Choosing operators to bound an observable: 6 electrons in 5 orbitals of tert-butyl chloride with its C2–Cl bond stretched to 3.70 Å

tert-butyl chloride (C₄H₉Cl, SMILES CC(C)(C)Cl, with its heavy atoms numbered from the left), with its C2–Cl bond stretched from 1.81 to 3.70 Å. Bond lengths in Å: C2–C4 1.52. We keep 6 electrons in 5 localized RHF/6-31G orbitals, and freeze the other 44. Filled in the mean field: 1 = σ(C2–C4), 2 = py(Cl), 3 = pz(Cl). Empty: 4 = py(C2), 5 = σ*(C2–C4).

Let a_p and b_p remove an up and a down electron from orbital p, and E_pq = a_p†a_q + b_p†b_q. Then H = Σ h_pq E_pq + ½ Σ (pq|rs) (E_pq E_rs − δ_qr E_ps) is defined by these rounded integrals, with h_pq = h_qp and (pq|rs) = (qp|rs) = (rs|pq). Any others are set to zero. That can drop small repulsion integrals, apart from their mean field, which we add to h. With that and the rounding, this H is only a model of the active space. Energies are in millihartree.
h11 = −2134, h22 = −1867, h33 = −1885, h44 = −1562, h55 = −1185, h12 = 6, h14 = −18, h15 = −72, h24 = −69, h25 = −1, h45 = −87
(11|11) = 694, (11|22) = 161, (11|33) = 133, (11|44) = 476, (11|55) = 628, (22|22) = 446, (22|33) = 422, (22|44) = 203, (22|55) = 156, (33|33) = 507, (33|44) = 168, (33|55) = 130, (44|44) = 560, (44|55) = 456, (55|55) = 621
(12|12) = 2, (14|14) = 36, (15|15) = 154, (23|23) = 25, (24|24) = 44, (25|25) = 2, (34|34) = 2, (45|45) = 29
(11|12) = 6, (11|14) = −13, (11|15) = 26, (11|24) = −77, (11|25) = −16, (11|45) = −2, (22|12) = −3, (22|14) = 9, (22|15) = 15, (22|24) = 71, (22|25) = 9, (22|45) = 8, (33|12) = −3, (33|14) = 7, (33|15) = 8, (33|24) = 75, (33|25) = 9, (33|45) = 6, (44|12) = −4, (44|14) = 6, (44|15) = 117, (44|24) = −87, (44|25) = −7, (44|45) = −2, (55|12) = 6, (55|14) = −9, (55|15) = −3, (55|24) = −73, (55|25) = −15, (55|45) = −3
(12|14) = −9, (12|15) = −7, (12|45) = −7, (14|15) = 6, (14|24) = −2, (14|25) = −6, (14|45) = 30, (15|24) = −24, (15|25) = 3, (23|34) = 7, (24|25) = 5, (25|45) = −6

E₀ is the lowest energy of this finite-basis H for 6 electrons with total spin 0. ⟨H⟩ is linear in the moments γ_pq = ⟨E_pq⟩ and Γ(pq|rs) = ⟨E_pq E_rs⟩ − δ_qr γ_ps, the spin-free one- and two-electron reduced density matrices (RDMs). As H is real, we can take the state to be real, with γ_pq = γ_qp and Γ(pq|rs) = Γ(rs|pq) = Γ(qp|sr). Minimizing ⟨H⟩ over all values of the moments that meet a chosen set of necessary conditions is a semidefinite program, and gives a lower bound (the variational 2-RDM method, or bootstrap).

Our operators are the excitations E_pq, the triplet excitations M_pq = √6 b_p†a_q, the singlet pairs S_pq = b_q a_p + b_p a_q, the triplet pairs T_pq = √6 a_q a_p, the hole pairs S† and T†, and c_p = √2 a_p and c†. The square roots only clear fractions. Averaging a state over all directions of its spin leaves γ and Γ unchanged, so we always do so, for trial states too. Then γ and Γ determine the averages of our operators' products. Normal ordering gives
⟨E_pq†E_rs⟩ = δ_pr γ_qs + Γ(qp|rs)
⟨M_pq†M_rs⟩ = 3δ_pr γ_qs − Γ(qp|rs) − 2Γ(qs|rp)
⟨S_pq†S_rs⟩ = Γ(pr|qs) + Γ(ps|qr)
⟨T_pq†T_rs⟩ = Γ(pr|qs) − Γ(ps|qr)
For holes, add 2δ_pq w_rs + 2δ_rs w_pq − δ_ps w_rq − δ_rq w_ps to each Γ(pq|rs), where w = δ − γ.

The N-representability conditions that we impose are:
- Sum rules, two for the number of electrons and one for the total spin: Σ γ_pp = 6, Σ_r Γ(pq|rr) = 5γ_pq and Σ_r Γ(pr|rq) = −γ_pq.
- Box bounds: 0 ≤ γ_pp ≤ 2, 0 ≤ Γ(pp|qq) ≤ 4, and any other γ is within ±1 and Γ within ±2.
- ⟨A†A⟩ ≥ 0 for each single operator A above.
- The square O†O has ⟨O†O⟩ ≥ 0 for every real combination O of the operators in a chosen basis, so that their moment matrix ⟨A†B⟩ is positive semidefinite. It has a block for each type of operator, and the constant 1 counts as type E. Complete blocks give the P (S, T), Q (S†, T†) and G (E, M) conditions.

This H is small enough to diagonalize, so we do that first. To make a trial state, we take the main kets of the exact lowest state, and optimize and round their amplitudes. This trial state, which we don't normalize, gives an upper bound. In its kets, pq creates the singlet pair a_p†b_q† + a_q†b_p†, and pp creates a_p†b_p†.
ψ = 200|11 22 33⟩ − 17|22 33 55⟩ − 15|11 33 44⟩ − 14|11 24 33⟩ + 5|15 24 33⟩ − 5|22 33 44⟩ − 2|11 25 33⟩ − 2|11 33 45⟩ + 2|14 25 33⟩ + 2|15 33 44⟩ − 2|22 33 45⟩ + |24 33 55⟩ + |33 44 55⟩
Its energy is U ≈ −7334.268, and its correlation energy, counted from its first ket, is 19.3. The orbitals hold 1.98, 1.98, 2.00, 0.02 and 0.02 electrons. By the gap we mean U minus the lower bound, and by a gain or loss a rise or fall of the lower bound. We also solve with complete blocks beforehand, and use that bound and E₀ to judge our progress and decide when to stop.

We want to bound X = γ22 − Γ(22|22) in the lowest state with this number and spin. It is the probability that orbital 2 holds exactly one electron, and is 0.012 in ψ. That lowest state has ⟨H⟩ ≤ U, so we add that to the conditions, and find the least and the greatest X that they allow. We start from the 76 operators that come nearest to annihilating ψ, add 5 by a greedy search for the energy's bound, and drop 37 that add little to it. That gives this basis:
Block E: E14, E15, E21, E24, E25, E42, E44, E45, E51, E55
Block M: all but M13, M23, M32, M33, M34, M41, M42, M43, M51 and M53
Block S†: all but S13†, S35† and S45†
Block T: T14, T15, T45
Block T†: T13†, T23†, T34†, T35†

We first find the interval that complete blocks allow, so that we can stop if ours gets nearly as narrow. At each step we look for single operators or groups of up to three that would rule out the solution at either end, and shortlist them by cheap estimates that use ψ. We try each candidate by solving for both ends again, and keep the one that narrows the interval most per operator. Those that we show or work through are picked afterwards: the winner, the best for each end and for the energy, and a sample that favours the better ones. We give each with the lowest eigenvalue that its block would have at each end's solution, and with what it would gain for the energy's own lower bound. The ends are rounded outwards, and their rises and falls follow from the rounded ends. Choices are made before rounding, and ties or very near ties are broken arbitrarily. Gains, losses and computed bounds follow from the rounded gaps, so a very small gain or loss shows as zero. Moments, matrix entries, weights and other diagnostics are each rounded from unrounded values, so they can disagree in the last digits, or show as zero when small. Numbers are computed in floating point unless they are called proved. Proved bounds are also rounded outwards, and the proof rounds U up. By the minimizer we mean the optimal moments, taken near their analytic centre if they aren't unique.

Step 1. Now 0.0000 ≤ X ≤ 0.1455, and the gap is 7.52. We try 21 candidates, and show 5.
The solution with the greatest X has Γ(14|25) = 0.39 (−0.01 in ψ; coefficient −12 in ⟨H⟩, counting every term with this moment) and Γ(11|22) = 3.61 (3.92 in ψ). For A = S12†, B = S11† and C = S45†,
⟨A†A⟩ = 2 − γ11 − γ22 + Γ(11|22) + Γ(12|21) = 0.04
⟨A†B⟩ = −2γ12 + 2Γ(11|12) = 0.00, ⟨B†B⟩ = 4 − 4γ11 + 2Γ(11|11) = 0.05
⟨A†C⟩ = Γ(14|25) + Γ(15|24) = 0.50, ⟨B†C⟩ = 2Γ(14|15) = −0.34, ⟨C†C⟩ = 2 − γ44 − γ55 + Γ(44|55) + Γ(45|54) = 1.81
So O = A − 0.6B − 0.4C has ⟨O†O⟩ = −0.22, against 0.26 in ψ.
add | eigenvalue at the least X | at the greatest | rise of the least X | fall of the greatest | gain for the energy
E22 | −0.00028 | −0.026 | 0.0000 | 0.0026 | 0.20
E52 | −0.15 | −0.082 | 0.0000 | 0.0248 | 1.35
M42 | −0.22 | −0.26 | 0.0000 | 0.0254 | 1.50
M42, M51 | −0.47 | −0.40 | 0.0000 | 0.0463 | 2.85
S45† | −0.21 | −0.21 | 0.0000 | 0.0569 | 3.60
We keep S45†, which puts a singlet pair into py(C2) and σ*(C2–C4).

Step 2. Now 0.0000 ≤ X ≤ 0.0886, and the gap is 3.92. We try 23 candidates, and show 9.
The solution with the greatest X has Γ(55|55) = 0.005 (0.014 in ψ), Γ(15|15) = −0.200 (−0.168 in ψ; coefficient 154 in ⟨H⟩) and Γ(11|11) = 1.97. For O = S55 + 0.1 S11,
⟨O†O⟩ = 2Γ(55|55) + 0.02Γ(11|11) + 0.4Γ(15|15) = 0.010 + 0.039 − 0.080 = −0.031, against 0.0009 in ψ.
add | at the least | at the greatest | rise | fall | energy
E11, E22 | −0.0028 | −0.018 | 0.0000 | 0.0091 | 0.66
E52 | −0.00027 | −0.0011 | 0.0000 | 0.0003 | 0.02
E54 | −0.0029 | −0.0024 | 0.0000 | 0.0012 | 0.10
M41 | −0.0057 | −0.018 | 0.0000 | 0.0029 | 0.39
M51 | −0.015 | −0.028 | 0.0000 | 0.0037 | 0.28
S11, S44, S55 | −0.022 | −0.037 | 0.0000 | 0.0077 | 0.52
S11, S55 | −0.014 | −0.030 | 0.0000 | 0.0042 | 0.31
S35† | −0.0040 | −0.00040 | 0.0000 | 0.0000 | 0.04
T12 | 0.0003 | −0.0020 | 0.0000 | 0.0004 | 0.00
We keep E11 and E22.

Step 3. Now 0.0000 ≤ X ≤ 0.0795, and the gap is 3.26. We try 24 candidates, and show 9.
The solution with the greatest X has Γ(12|25) = 0.06 (0.00 in ψ; coefficient 0 in ⟨H⟩) and Γ(15|15) = −0.191 (−0.168 in ψ; coefficient 154 in ⟨H⟩). For A = M15, B = M22 and C = M51,
⟨A†A⟩ = 3γ55 − 2Γ(11|55) − Γ(15|51) = 0.0618
⟨A†B⟩ = −2Γ(12|25) − Γ(15|22) = −0.056, ⟨B†B⟩ = 3γ22 − 3Γ(22|22) = 0.24
⟨A†C⟩ = −3Γ(15|15) = 0.573, ⟨B†C⟩ = −2Γ(12|25) − Γ(15|22) = −0.06, ⟨C†C⟩ = 3γ11 − 2Γ(11|55) − Γ(15|51) = 5.91
So O = A + 0.2B − 0.1C has ⟨O†O⟩ = −0.0041, against 0.0024 in ψ.
add | at the least | at the greatest | rise | fall | energy
E12, E52, E54 | −0.0030 | −0.014 | 0.0000 | 0.0068 | 0.25
E41 | −0.0014 | −0.0094 | 0.0000 | 0.0042 | 0.23
E52 | −0.00039 | −0.0021 | 0.0000 | 0.0013 | 0.03
M41 | −0.0046 | −0.0094 | 0.0000 | 0.0009 | 0.20
M51 | −0.016 | −0.032 | 0.0000 | 0.0063 | 0.41
S11, S44, S55 | −0.019 | −0.012 | 0.0000 | 0.0020 | 0.17
S11, S55 | −0.012 | −0.0020 | 0.0000 | 0.0000 | 0.02
S35† | −0.0031 | −0.00068 | 0.0000 | 0.0000 | 0.02
T12 | 0.0001 | −0.000094 | 0.0000 | 0.0001 | 0.00
We keep M51, which moves an electron from σ(C2–C4) to σ*(C2–C4) and flips its spin.

Step 4. Now 0.0000 ≤ X ≤ 0.0732, and the gap is 2.852. We try 21 candidates, and show 9.
The solution with the greatest X has Γ(22|33) = 3.80 (3.95 in ψ). For A = S13† and B = S23†,
⟨A†A⟩ = 2 − γ11 − γ33 + Γ(11|33) + Γ(13|31) = 0
⟨A†B⟩ = −γ12 + Γ(12|33) + Γ(13|32) = 0.0025, ⟨B†B⟩ = 2 − γ22 − γ33 + Γ(22|33) + Γ(23|32) = 0.0001
So O = A − B has ⟨O†O⟩ = −0.0049, against 0 in ψ.
add | at the least | at the greatest | rise | fall | energy
E12, E54 | −0.0011 | −0.010 | 0.0000 | 0.0071 | 0.211
E41 | −0.0010 | −0.014 | 0.0000 | 0.0083 | 0.512
M32 | −0.0026 | −0.0028 | 0.0000 | 0.0004 | 0.007
M41 | −0.0036 | −0.0048 | 0.0000 | 0.0009 | 0.084
S11, S44, S55 | −0.018 | −0.016 | 0.0000 | 0.0022 | 0.243
S13† | −0.0016 | −0.0028 | 0.0000 | 0.0005 | 0.007
S35† | −0.0022 | −0.0010 | 0.0000 | 0.0002 | 0.007
T24 | −0.0011 | −0.0080 | 0.0000 | 0.0007 | 0.005
T25 | −0.00019 | −0.0030 | 0.0000 | 0.0017 | 0.086
We keep E41, which moves an electron from σ(C2–C4) to py(C2).

Step 5. Now 0.0000 ≤ X ≤ 0.0649, and the gap is 2.340. We try 20 candidates, and show 10.
The solution with the greatest X has Γ(12|41) = 0.29 (0.13 in ψ; coefficient −18 in ⟨H⟩) and Γ(14|41) = −0.09 (−0.02 in ψ; coefficient 36 in ⟨H⟩). For A = E14, B = E12 and C = E21,
⟨A†A⟩ = γ44 + Γ(14|41) = 0.0041
⟨A†B⟩ = γ24 + Γ(12|41) = 0.0063, ⟨B†B⟩ = γ22 + Γ(12|21) = 0.018
⟨A†C⟩ = Γ(12|14) = −0.0159, ⟨B†C⟩ = Γ(12|12) = 0.011, ⟨C†C⟩ = γ11 + Γ(12|21) = 0.087
So O = A − 0.4B + 0.2C has ⟨O†O⟩ = −0.0027, against 0.0036 in ψ.
add | at the least | at the greatest | rise | fall | energy
E12 | −0.00078 | −0.0028 | 0.0000 | 0.0014 | 0.053
E12, E52, E54 | −0.0016 | −0.0089 | 0.0000 | 0.0075 | 0.253
E52 | −0.00057 | −0.0032 | 0.0000 | 0.0030 | 0.078
E54 | −0.0014 | −0.0048 | 0.0000 | 0.0040 | 0.106
M42 | −0.014 | −0.015 | 0.0000 | 0.0022 | 0.182
S11, S44, S55 | −0.019 | −0.022 | 0.0001 | 0.0048 | 0.270
S11, S55 | −0.0065 | −0.0072 | 0.0000 | 0.0017 | 0.078
S15, S22, S44 | −0.0087 | 0.0001 | 0.0000 | 0.0000 | 0.006
S13† | −0.0016 | −0.0013 | 0.0000 | 0.0001 | 0.014
T24 | −0.0026 | −0.0062 | 0.0000 | 0.0013 | 0.062
We keep E54, which moves an electron from py(C2) to σ*(C2–C4).

Step 6. Now 0.0000 ≤ X ≤ 0.0609, and the gap is 2.234. We try 19 candidates, and show 8.
The solution with the greatest X has Γ(22|33) = 3.83 (3.95 in ψ). For A = S13† and B = S23†,
⟨A†A⟩ = 2 − γ11 − γ33 + Γ(11|33) + Γ(13|31) = 0
⟨A†B⟩ = −γ12 + Γ(12|33) + Γ(13|32) = 0.0012, ⟨B†B⟩ = 2 − γ22 − γ33 + Γ(22|33) + Γ(23|32) = 0.0000
So O = A − B has ⟨O†O⟩ = −0.0024, against 0 in ψ.
add | at the least | at the greatest | rise | fall | energy
1 | −0.00014 | −0.00022 | 0.0000 | 0.0002 | 0.027
E52 | −0.00058 | −0.0037 | 0.0000 | 0.0018 | 0.085
M34 | −0.0015 | −0.0020 | 0.0000 | 0.0001 | 0.000
M42 | −0.014 | −0.018 | 0.0001 | 0.0029 | 0.231
S13† | −0.0011 | −0.0012 | 0.0000 | 0.0002 | 0.029
T24 | −0.00065 | −0.0026 | 0.0000 | 0.0007 | 0.022
T24, T25 | −0.0012 | −0.0051 | 0.0000 | 0.0022 | 0.097
T25 | −0.00015 | −0.0016 | 0.0000 | 0.0011 | 0.054
We keep M42, which moves an electron from py(Cl) to py(C2) and flips its spin.

Step 7. Now 0.0001 ≤ X ≤ 0.0580, and the gap is 2.003. We try 18 candidates, and show 9.
The solution with the greatest X has Γ(24|42) = 0.05 (0.01 in ψ; coefficient 44 in ⟨H⟩) and Γ(12|54) = 0.007 (0.002 in ψ; coefficient −14 in ⟨H⟩). For A = T15, B = T24 and C = T14,
⟨A†A⟩ = Γ(11|55) − Γ(15|51) = 0.0058
⟨A†B⟩ = Γ(12|54) − Γ(14|52) = 0.0076, ⟨B†B⟩ = Γ(22|44) − Γ(24|42) = 0.006
⟨A†C⟩ = Γ(11|45) − Γ(14|51) = 0.036, ⟨B†C⟩ = Γ(12|44) − Γ(14|42) = 0.005, ⟨C†C⟩ = Γ(11|44) − Γ(14|41) = 0.23
So O = A − 0.6B − 0.1C has ⟨O†O⟩ = −0.0055, against 0.0010 in ψ.
add | at the least | at the greatest | rise | fall | energy
E12 | −0.0014 | −0.0016 | 0.0000 | 0.0009 | 0.022
E12, E52 | −0.0014 | −0.0040 | 0.0000 | 0.0024 | 0.052
M32 | −0.0015 | −0.0013 | 0.0000 | 0.0001 | 0.014
M41 | −0.0030 | −0.0022 | 0.0000 | 0.0007 | 0.028
S11, S44, S55 | −0.022 | −0.022 | 0.0003 | 0.0038 | 0.247
S11, S55 | −0.0082 | −0.0062 | 0.0001 | 0.0016 | 0.111
S24, S44, S55 | 0.0021 | −0.013 | 0.0000 | 0.0016 | 0.027
T24 | −0.00025 | −0.0043 | 0.0000 | 0.0007 | 0.008
T25 | −0.00034 | −0.0010 | 0.0000 | 0.0008 | 0.051
We keep S11, S44 and S55.

Step 8. Now 0.0004 ≤ X ≤ 0.0542, and the gap is 1.756. We try 22 candidates, and show 9.
The solution with the greatest X has Γ(24|44) = 0.034 (0.011 in ψ; coefficient −174 in ⟨H⟩) and Γ(25|45) = 0.011 (0.000 in ψ; coefficient −12 in ⟨H⟩). For A = S55, B = S44, C = S24 and D = S11,
⟨A†A⟩ = 2Γ(55|55) = 0.032
⟨A†B⟩ = 2Γ(45|45) = 0.006, ⟨B†B⟩ = 2Γ(44|44) = 0.049
⟨A†C⟩ = 2Γ(25|45) = 0.021, ⟨B†C⟩ = 2Γ(24|44) = 0.068, ⟨C†C⟩ = Γ(22|44) + Γ(24|42) = 0.105
⟨A†D⟩ = 2Γ(15|15) = −0.35, ⟨B†D⟩ = 2Γ(14|14) = −0.16, ⟨C†D⟩ = 2Γ(12|14) = −0.03, ⟨D†D⟩ = 2Γ(11|11) = 3.95
So O = A + 0.8B − 0.6C + 0.1D has ⟨O†O⟩ = −0.032, against 0.0023 in ψ.
add | at the least | at the greatest | rise | fall | energy
M34 | −0.0028 | −0.0018 | 0.0000 | 0.0001 | 0.006
M41 | −0.0052 | −0.0044 | 0.0001 | 0.0012 | 0.090
S15 | −0.00086 | −0.000027 | 0.0000 | 0.0000 | 0.000
S22 | −0.0083 | −0.011 | 0.0002 | 0.0018 | 0.143
S24 | −0.0052 | −0.016 | 0.0001 | 0.0027 | 0.107
S45 | −0.00024 | −0.00087 | 0.0000 | 0.0003 | 0.026
S13† | −0.0015 | −0.0019 | 0.0000 | 0.0004 | 0.053
T24, T25 | −0.0022 | −0.0074 | 0.0001 | 0.0032 | 0.142
T15†, T24†, T25† | −0.0018 | −0.0048 | 0.0001 | 0.0012 | 0.035
We keep S24, which takes a singlet pair from py(Cl) and py(C2).

Step 9. Now 0.0005 ≤ X ≤ 0.0515, and the gap is 1.649. We try 21 candidates, and show 6.
The solution with the greatest X has Γ(24|42) = 0.05 (0.01 in ψ; coefficient 44 in ⟨H⟩). For A = T24, B = T15 and C = T25,
⟨A†A⟩ = Γ(22|44) − Γ(24|42) = 0.0042
⟨A†B⟩ = Γ(12|54) − Γ(14|52) = 0.0060, ⟨B†B⟩ = Γ(11|55) − Γ(15|51) = 0.0051
⟨A†C⟩ = Γ(22|45) − Γ(24|52) = 0.008, ⟨B†C⟩ = Γ(12|55) − Γ(15|52) = −0.002, ⟨C†C⟩ = Γ(22|55) − Γ(25|52) = 0.04
So O = A − 0.8B − 0.2C has ⟨O†O⟩ = −0.0044, against 0.0036 in ψ.
add | at the least | at the greatest | rise | fall | energy
E12 | −0.0025 | −0.0022 | 0.0001 | 0.0014 | 0.116
S15 | −0.00085 | −0.0028 | 0.0000 | 0.0007 | 0.037
S22 | −0.0073 | −0.0054 | 0.0002 | 0.0004 | 0.072
S45 | −0.00072 | −0.0011 | 0.0000 | 0.0003 | 0.027
S13† | −0.0011 | −0.0017 | 0.0000 | 0.0003 | 0.037
T24, T25 | −0.0021 | −0.0059 | 0.0001 | 0.0020 | 0.098
We keep E12, which moves an electron from py(Cl) to σ(C2–C4).

Step 10. Now 0.0006 ≤ X ≤ 0.0501, and the gap is 1.533. We try 22 candidates, and show 7.
The solution with the greatest X has Γ(24|42) = 0.05 (0.01 in ψ; coefficient 44 in ⟨H⟩). For A = T15 and B = T24,
⟨A†A⟩ = Γ(11|55) − Γ(15|51) = 0.004
⟨A†B⟩ = Γ(12|54) − Γ(14|52) = 0.0083, ⟨B†B⟩ = Γ(22|44) − Γ(24|42) = 0.004
So O = A − B has ⟨O†O⟩ = −0.0086, against 0.0037 in ψ.
add | at the least | at the greatest | rise | fall | energy
E52 | −0.00048 | −0.0010 | 0.0002 | 0.0004 | 0.032
M41 | −0.0026 | −0.0033 | 0.0002 | 0.0008 | 0.066
S25 | −0.00013 | −0.000021 | 0.0001 | 0.0000 | 0.001
S13† | −0.0012 | −0.0010 | 0.0001 | 0.0001 | 0.022
S35† | −0.0018 | −0.0017 | 0.0001 | 0.0002 | 0.021
T24 | −0.0034 | −0.0056 | 0.0002 | 0.0027 | 0.146
T15†, T24†, T45† | −0.0039 | −0.0070 | 0.0002 | 0.0025 | 0.139
We keep T24, which takes a triplet pair from py(Cl) and py(C2).

Step 11. Now 0.0008 ≤ X ≤ 0.0474, and the gap is 1.387. We try 20 candidates, and show 7.
The solution with the greatest X has Γ(24|24) = −0.196 (−0.15 in ψ; coefficient 44 in ⟨H⟩), Γ(14|14) = −0.074 (−0.049 in ψ; coefficient 36 in ⟨H⟩), Γ(11|11) = 1.98, Γ(12|12) = 0.01, Γ(15|15) = −0.173, Γ(22|22) = 1.88, Γ(25|25) = 0.001, Γ(44|44) = 0.0232, Γ(45|45) = 0.0037 and Γ(55|55) = 0.0155. For O = S44 + S55 + 0.12 S11 + 0.1 S22,
⟨O†O⟩ = 2Γ(44|44) + 2Γ(55|55) + 0.0288Γ(11|11) + 0.02Γ(22|22) + 4Γ(45|45) + 0.48Γ(14|14) + 0.4Γ(24|24) + 0.48Γ(15|15) + 0.4Γ(25|25) + 0.048Γ(12|12) = 0.1720 (diagonal) − 0.1813 (cross terms) = −0.0093, against 0.0040 in ψ.
add | at the least | at the greatest | rise | fall | energy
E31, E32, E35 | −0.0010 | −0.00073 | 0.0001 | 0.0002 | 0.023
E52 | −0.00038 | −0.0020 | 0.0001 | 0.0012 | 0.080
M34 | −0.00070 | −0.0025 | 0.0000 | 0.0001 | 0.012
M41 | −0.0038 | −0.0032 | 0.0002 | 0.0005 | 0.040
S12 | −0.000036 | −0.000001 | 0.0000 | 0.0000 | 0.000
S22 | −0.0044 | −0.0063 | 0.0002 | 0.0005 | 0.061
S35† | −0.0017 | −0.0022 | 0.0001 | 0.0003 | 0.021
We keep E52, which moves an electron from py(Cl) to σ*(C2–C4).

Step 12. Now 0.0009 ≤ X ≤ 0.0462, and the gap is 1.307. We try 21 candidates, and show 8.
The solution with the greatest X has Γ(45|55) = 0.0037 (0.0017 in ψ; coefficient −6 in ⟨H⟩) and Γ(15|15) = −0.172 (−0.168 in ψ; coefficient 154 in ⟨H⟩). For A = S55, B = S45 and C = S11,
⟨A†A⟩ = 2Γ(55|55) = 0.0317
⟨A†B⟩ = 2Γ(45|55) = 0.0075, ⟨B†B⟩ = Γ(44|55) + Γ(45|54) = 0.0093
⟨A†C⟩ = 2Γ(15|15) = −0.345, ⟨B†C⟩ = 2Γ(14|15) = −0.023, ⟨C†C⟩ = 2Γ(11|11) = 3.95
So O = A − 0.5B + 0.08C has ⟨O†O⟩ = −0.0016, against 0.00075 in ψ.
add | at the least | at the greatest | rise | fall | energy
1 | −0.000089 | −0.00051 | 0.0001 | 0.0008 | 0.027
S15, S22 | −0.0064 | −0.0066 | 0.0004 | 0.0018 | 0.135
S22 | −0.0039 | −0.0066 | 0.0002 | 0.0014 | 0.078
S45 | −0.00084 | −0.0038 | 0.0001 | 0.0012 | 0.043
S13†, S35† | −0.0029 | −0.0034 | 0.0002 | 0.0008 | 0.039
T25 | −0.00040 | −0.00091 | 0.0001 | 0.0009 | 0.035
T14†, T24†, T25† | −0.00094 | −0.000088 | 0.0001 | 0.0000 | 0.002
T15†, T24†, T45† | −0.00038 | −0.0015 | 0.0001 | 0.0007 | 0.024
We keep S22, which takes a singlet pair from py(Cl).

Step 13. Now 0.0011 ≤ X ≤ 0.0448, and the gap is 1.229. We try 22 candidates, and show 9.
The solution with the greatest X has Γ(45|55) = 0.0035 (0.0017 in ψ; coefficient −6 in ⟨H⟩) and Γ(14|15) = −0.011 (−0.019 in ψ; coefficient 12 in ⟨H⟩). For A = S55, B = S45, C = S11 and D = S12,
⟨A†A⟩ = 2Γ(55|55) = 0.0308
⟨A†B⟩ = 2Γ(45|55) = 0.0071, ⟨B†B⟩ = Γ(44|55) + Γ(45|54) = 0.0094
⟨A†C⟩ = 2Γ(15|15) = −0.344, ⟨B†C⟩ = 2Γ(14|15) = −0.023, ⟨C†C⟩ = 2Γ(11|11) = 3.95
⟨A†D⟩ = 2Γ(15|25) = −0.017, ⟨B†D⟩ = Γ(14|25) + Γ(15|24) = 0.107, ⟨C†D⟩ = 2Γ(11|12) = 0.01, ⟨D†D⟩ = Γ(11|22) + Γ(12|21) = 1.92
So O = A − 0.8B + 0.1C + 0.05D has ⟨O†O⟩ = −0.0055, against 0.0036 in ψ.
add | at the least | at the greatest | rise | fall | energy
1 | −0.00023 | −0.00028 | 0.0001 | 0.0006 | 0.036
M41 | −0.0040 | −0.0040 | 0.0002 | 0.0009 | 0.056
S12, S45 | −0.0024 | −0.0051 | 0.0001 | 0.0012 | 0.065
S14 | −0.00047 | −0.000088 | 0.0000 | 0.0000 | 0.010
S15 | −0.0045 | −0.0024 | 0.0002 | 0.0004 | 0.057
T12 | −0.000044 | −0.0011 | 0.0000 | 0.0009 | 0.033
T25 | −0.00022 | −0.00093 | 0.0001 | 0.0010 | 0.043
T15†, T24†, T25† | −0.00068 | −0.00024 | 0.0001 | 0.0002 | 0.011
T15†, T24†, T45† | −0.00057 | −0.0018 | 0.0000 | 0.0010 | 0.031
We keep M41, which moves an electron from σ(C2–C4) to py(C2) and flips its spin.

Step 14. Now 0.0013 ≤ X ≤ 0.0439, and the gap is 1.173. We try 22 candidates, and show 9.
The solution with the greatest X has Γ(45|55) = 0.0035 (0.0017 in ψ; coefficient −6 in ⟨H⟩), Γ(15|15) = −0.1720 (−0.168 in ψ; coefficient 154 in ⟨H⟩), Γ(14|15) = −0.012 (−0.019 in ψ; coefficient 12 in ⟨H⟩), Γ(11|11) = 1.98, Γ(44|55) = 0.0122, Γ(45|54) = −0.0029 and Γ(55|55) = 0.0153. For O = S55 − 0.5 S45 + 0.08 S11,
⟨O†O⟩ = 2Γ(55|55) + 0.25[Γ(44|55) + Γ(45|54)] + 0.0128Γ(11|11) − 2Γ(45|55) + 0.32Γ(15|15) − 0.16Γ(14|15) = 0.03060 + 0.00233 + 0.02534 − 0.00700 − 0.05504 + 0.00192 = −0.00185, against 0.00075 in ψ.
add | at the least | at the greatest | rise | fall | energy
E33 | −0.00062 | −0.0015 | 0.0000 | 0.0007 | 0.031
S15 | −0.0034 | −0.0029 | 0.0001 | 0.0006 | 0.055
S25 | −0.00020 | −0.000003 | 0.0000 | 0.0000 | 0.001
S33 | −0.000005 | −0.000004 | 0.0000 | 0.0001 | 0.000
S45 | −0.00081 | −0.0028 | 0.0000 | 0.0011 | 0.031
T12 | −0.000014 | −0.00064 | 0.0000 | 0.0006 | 0.018
T25 | −0.00022 | −0.00060 | 0.0000 | 0.0007 | 0.036
T14†, T24†, T25† | −0.00084 | 0 | 0.0000 | 0.0000 | 0.002
T24†, T25† | −0.00057 | 0 | 0.0000 | 0.0000 | 0.000
We keep S45, which takes a singlet pair from py(C2) and σ*(C2–C4).

Step 15. Now 0.0013 ≤ X ≤ 0.0428, and the gap is 1.142. We try 21 candidates, and show 10.
The solution with the greatest X has Γ(22|33) = 3.87 (3.95 in ψ). For A = S13† and B = S23†,
⟨A†A⟩ = 2 − γ11 − γ33 + Γ(11|33) + Γ(13|31) = 0.0000
⟨A†B⟩ = −γ12 + Γ(12|33) + Γ(13|32) = 0.0018, ⟨B†B⟩ = 2 − γ22 − γ33 + Γ(22|33) + Γ(23|32) = 0.0000
So O = A − B has ⟨O†O⟩ = −0.0036, against 0 in ψ.
add | at the least | at the greatest | rise | fall | energy
1 | −0.00017 | −0.00010 | 0.0001 | 0.0002 | 0.019
E31, E32, E35 | 0 | −0.00084 | 0.0000 | 0.0002 | 0.012
E33 | −0.00063 | −0.00042 | 0.0001 | 0.0002 | 0.019
M32 | −0.0014 | −0.0023 | 0.0000 | 0.0001 | 0.011
S12 | −0.0010 | −0.0027 | 0.0001 | 0.0003 | 0.028
S15 | −0.0037 | −0.0041 | 0.0002 | 0.0008 | 0.071
S13† | −0.000046 | −0.0017 | 0.0000 | 0.0002 | 0.010
T25 | −0.00024 | −0.00078 | 0.0001 | 0.0008 | 0.044
T12†, T24† | −0.00032 | 0 | 0.0000 | 0.0000 | 0.000
T24†, T25† | −0.00056 | 0 | 0.0000 | 0.0000 | 0.000
We keep S15, which takes a singlet pair from σ(C2–C4) and σ*(C2–C4).

We have added 18 operators. We stop here, because little is left to gain in this way. A greedy search for the energy's bound, in which we allow larger groups, would have added E11, E12, E22, E41, E52, E54, M41, M42, M51, S11, S15, S22, S44, S45, S55, S45†, T24 and T25 instead.
basis | least X | greatest X | energy's gap
chosen for X | 0.001 | 0.042 | 1.071
chosen for the energy | 0.001 | 0.042 | 1.054
complete | 0.001 | 0.041 | 0.981

For a proof, we bound H + fX from below with our basis, where 1/|f| is about the multiplier of the energy condition at each end. The certificates, rounded to rational numbers and verified in exact arithmetic, prove that in every state with this number and spin:
⟨H⟩ + 350X ≥ −7333.73, so ⟨H⟩ ≤ −7334.26 gives X ≥ 0.001.
⟨H⟩ − 62X ≥ −7336.88, so ⟨H⟩ ≤ −7334.26 gives X ≤ 0.043.
So we have proved 0.001 ≤ X ≤ 0.043 in the lowest state of this H with this number and spin. The exact state from our earlier diagonalization has X ≈ 0.013.